Weighted clusters for the spin-1/2 Heisenberg model on a modulated diamond lattice, J = (1, 0.6, 0.3)

Spins 1/2 sit on an infinite diamond lattice with a periodic pattern of couplings. Its 3D cell has eight sites (A1 to A4, B1, B2, C1, C2), and C2(0,−1,0) is C2 shifted by (0,−1,0) cells. Each cell's 16 bonds form three symmetry classes:
class 1, J₁ = 1: A1–B1, A2–B2, A3–B2, A4–B1 (making three-site paths)
class 2, J₂ = 0.6: A1–C1, A1–C2, A2–C1, A2–C2(0,−1,0), A3–C1(1,0,0), A3–C2, A4–C1(1,0,0), A4–C2(0,−1,0) (making sheets)
class 3, J₃ = 0.3: A1–B2(−1,1,−1), A2–B1(0,−1,1), A3–B1(1,0,1), A4–B2(0,0,−1) (making three-site paths)
H = Σ J Sᵢ·Sⱼ counts each bond once, with ħ = 1. Bound the ground-state energy per site, e.

Bounds are rounded outwards (lower ones down, upper ones up). Unless stated otherwise, gaps and percentages come from the printed numbers.

Let c₁, c₂, c₃ be the means of ⟨S·S⟩ over each class. Then e = 0.5 c₁ + 0.6 c₂ + 0.15 c₃. Adding angular momenta shows c₁ + 2c₂ ≥ −5/4 on a three-arm star (A1, B1, C1, C2), 2c₁ + c₃ ≥ −5/4 on a three-arm star (B1, A1, A4, A2(0,1,−1)) and 4c₂ ≥ −3/2 on a four-arm star (C1, A1, A2, A3(−1,0,0), A4(−1,0,0)). Multiplying by 0.2, 0.15 and 0.05 and summing gives e ≥ −0.5125.

Any state bounds e from above. These repeat a unit along the given cell vectors, perhaps with commuting or disjoint gates on top, so that interval arithmetic can evaluate them on the infinite lattice.
optimized unit | repeated by | e ≤
eight unentangled spins | (1,0,0) (0,1,0) (0,0,1) | −0.3125 + 10⁻⁶
eight spins with 16 commuting gates exp(−iθSᶻSᶻ), one a bond, in local axes | (1,0,0) (0,1,0) (0,0,1) | −0.4198
one 16-site cluster | (1,0,0) (1,−1,1) (0,1,1) | −0.4120
one 16-site cluster joined by four 4-site gates | (1,0,0) (1,−1,1) (0,1,1) | −0.4258

For Anderson's cluster bound, spread one cell's total couplings, 4 for c₁, 4.8 for c₂ and 1.2 for c₃, over the matching terms in a cluster, to make an operator W. Averaged over its symmetry copies, ⟨W⟩ = 8e in the ground state, so e ≥ λ/8 for its lowest eigenvalue λ. The weights can be tuned, and other terms added with weights that cancel over equivalent places, since neither changes that average. These are six of 50 clusters tried with tuned weights, each the best trade-off of bound and simplicity in its size range, except IV, picked as a weaker contrast:
I, a class-1 bond with four of its six neighbours and one further site: A1, B1, A4, B2(−1,1,−1), B2(0,0,−1), C1, C2
II, B1 with two of its four neighbours and six further sites: B1, A1, A4, B2(0,0,−1), B2(−1,1,−1), C1, C2, C1(1,0,0), C2(0,−1,0)
III, B1 with two of its four neighbours and eight further sites: B1, A1, A4, B2(0,0,−1), B2(−1,1,−1), C1, C2, C1(1,0,0), C2(0,−1,0), A2, A3
IV, B1 with its four neighbours and six further sites: B1, A1, A4, A2(0,1,−1), A3(−1,0,−1), C1(0,0,−1), C2(0,0,−1), C1(0,1,−1), C2(−1,0,−1), A1(0,0,−1), A4(−1,1,−1)
V, B1 with two of its four neighbours and nine further sites: B1, A1, A4, C1, C2, C1(1,0,0), C2(0,−1,0), A2, A3, B2, B2(0,0,−1), B2(−1,1,−1)
VI, B1 with its four neighbours and eleven further sites: B1, A1, A4, C1, C2, C1(1,0,0), C2(0,−1,0), A2, A3, B2, A2(0,1,−1), A3(−1,0,−1), B2(−1,0,−1), B2(0,1,−1), B2(0,0,−1), B2(−1,1,−1)

The table has certified lower bounds on e, with the number of free weights in brackets. The gap is from a row's best bound to the best trial state's energy, relative to that energy's magnitude, 0.4258.
cluster | sites | bonds by class | equal weights | tuned weights | added pair terms | added four-site terms | gap | seconds
I | 7 | 2+2+2 | −0.5301 | −0.4883 (2) | −0.4859 (4) | −0.4859 (10) | 14% | <0.1
II | 9 | 2+4+2 | −0.4738 | none free | −0.4694 (1) | −0.4694 (2) | 10% | 0.1
III | 11 | 2+8+2 | −0.5066 | −0.4724 (1) | −0.4694 (4) | −0.4689 (32) | 10% | 0.6
IV | 11 | 2+8+2 | −0.5341 | −0.5338 (1) | −0.5334 (4) | −0.5333 (32) | 25% | 0.4
V | 12 | 4+8+2 | −0.4746 | −0.4687 (2) | −0.4671 (7) | −0.4669 (90) | 9.7% | 2
VI | 16 | 6+8+4 | −0.5109 | −0.4666 (4) | −0.4641 (11) | not run | 9.0% | 21
On VI, tuned weights close 52% of the gap from −0.5109 and added pair terms 2.9%. The 9 sites of II beat the 11 of IV by 0.0639.

Number the sites of V from 1 to 12. Each row's terms share its weight evenly.
for | terms | equal weight | mean in a ground state of that W | tuned weight
c₁ | 1–2, 1–3 | 2 | −0.413 | 3.5
c₁ | 8–10, 9–10 | 2 | −0.442 | 0.5
c₂ | 2–4, 2–5, 3–6, 3–7 | 2.4 | −0.324 | 3.8
c₂ | 4–8, 5–9, 6–9, 7–8 | 2.4 | −0.365 | 1
c₃ | 2–12, 3–11 | 1.2 | −0.362 | 1.2
Equal weights let c₂ be −0.365 on 4–8 but −0.324 on the equivalent 2–4. Tuning gives these two terms the weights 0.25 and 0.95, and both means become −0.356 in a mixture of the tuned W's lowest states. For total Sᶻ = 0, 1, 2, 3, 4, W's lowest levels are −3.7496, −3.7496, −3.7496, −3.3887, −2.8591, and no other sector goes below the least of them. With these rounded weights, interval Cholesky factorization proves W ≥ −3.7496, so e ≥ −0.4687.

That optimum still tells apart operators that the lattice makes equivalent. Added terms equalize the sets (a) and (b) in turn, each the best of up to four tried, using two of the five further free weights.
set | added terms | mean just before its turn | weight
(a) | S·S on 2–3 | 0.192 | −0.3
(a) | S·S on 8–9 | 0.218 | 0.3
(b) | S·S on 1–8, 1–9 | −0.180 | −0.3
(b) | S·S on 2–10, 3–10 | −0.137 | 0.3
The five earlier weights are now 3.5, 0.5, 4.2, 0.6, 1.2. With this rounding, W ≥ −3.7383, so e ≥ −0.4673, a gain of 0.0014. With unrounded weights, the two steps bring 49% and 51% of the gain. The table's −0.4671 comes from a separate certificate, with all seven free weights tuned to seven decimals.

The best lower bound is the table's entry for VI with added pair terms, whose certificate isn't printed. So −0.4641 ≤ e ≤ −0.4258, which is 0.1133 to 0.1516 below the unentangled state's −0.3125. Quantum Monte Carlo on 1152 sites at temperature 1/40 gives an uncertified −0.4337 ± 0.0001, 79% of the way from the lower bound to the upper.
uncertified mean | optimum of cluster VI | best trial state | difference × coefficient in e
c₁ | −0.4301 | −0.4418 | −0.0059
c₂ | −0.3594 | −0.3058 | 0.0322
c₃ | −0.2224 | −0.1433 | 0.0119
The last column adds up to 0.0382, which differs from cluster VI's gap of 0.0383 owing to rounding.

Retuning cluster V, without added terms, at other values of J₃ gives these bounds, beside its uncertified means:
J₃ | e ≥ | c₁ | c₂ | c₃
−0.3 | −0.4722 | −0.44 | −0.37 | 0.23
−0.1 | −0.4498 | −0.44 | −0.36 | 0.22
0.1 | −0.4462 | −0.44 | −0.36 | −0.18
0.5 | −0.4994 | −0.41 | −0.35 | −0.34
0.7 | −0.5366 | −0.39 | −0.33 | −0.40
1.1 | −0.6264 | −0.35 | −0.29 | −0.50
Used as a trial state at another J₃, the original ground state has energy e + (0.5 c₃)(J₃ − 0.3), which can't be below that row's bound. Since e ≤ −0.4258, J₃ = 1.1 gives c₃ ≥ (−0.6264 + 0.4258)/0.4 ≥ −0.502 and J₃ = −0.1 gives c₃ ≤ (−0.4498 + 0.4258)/(−0.2) ≤ 0.120.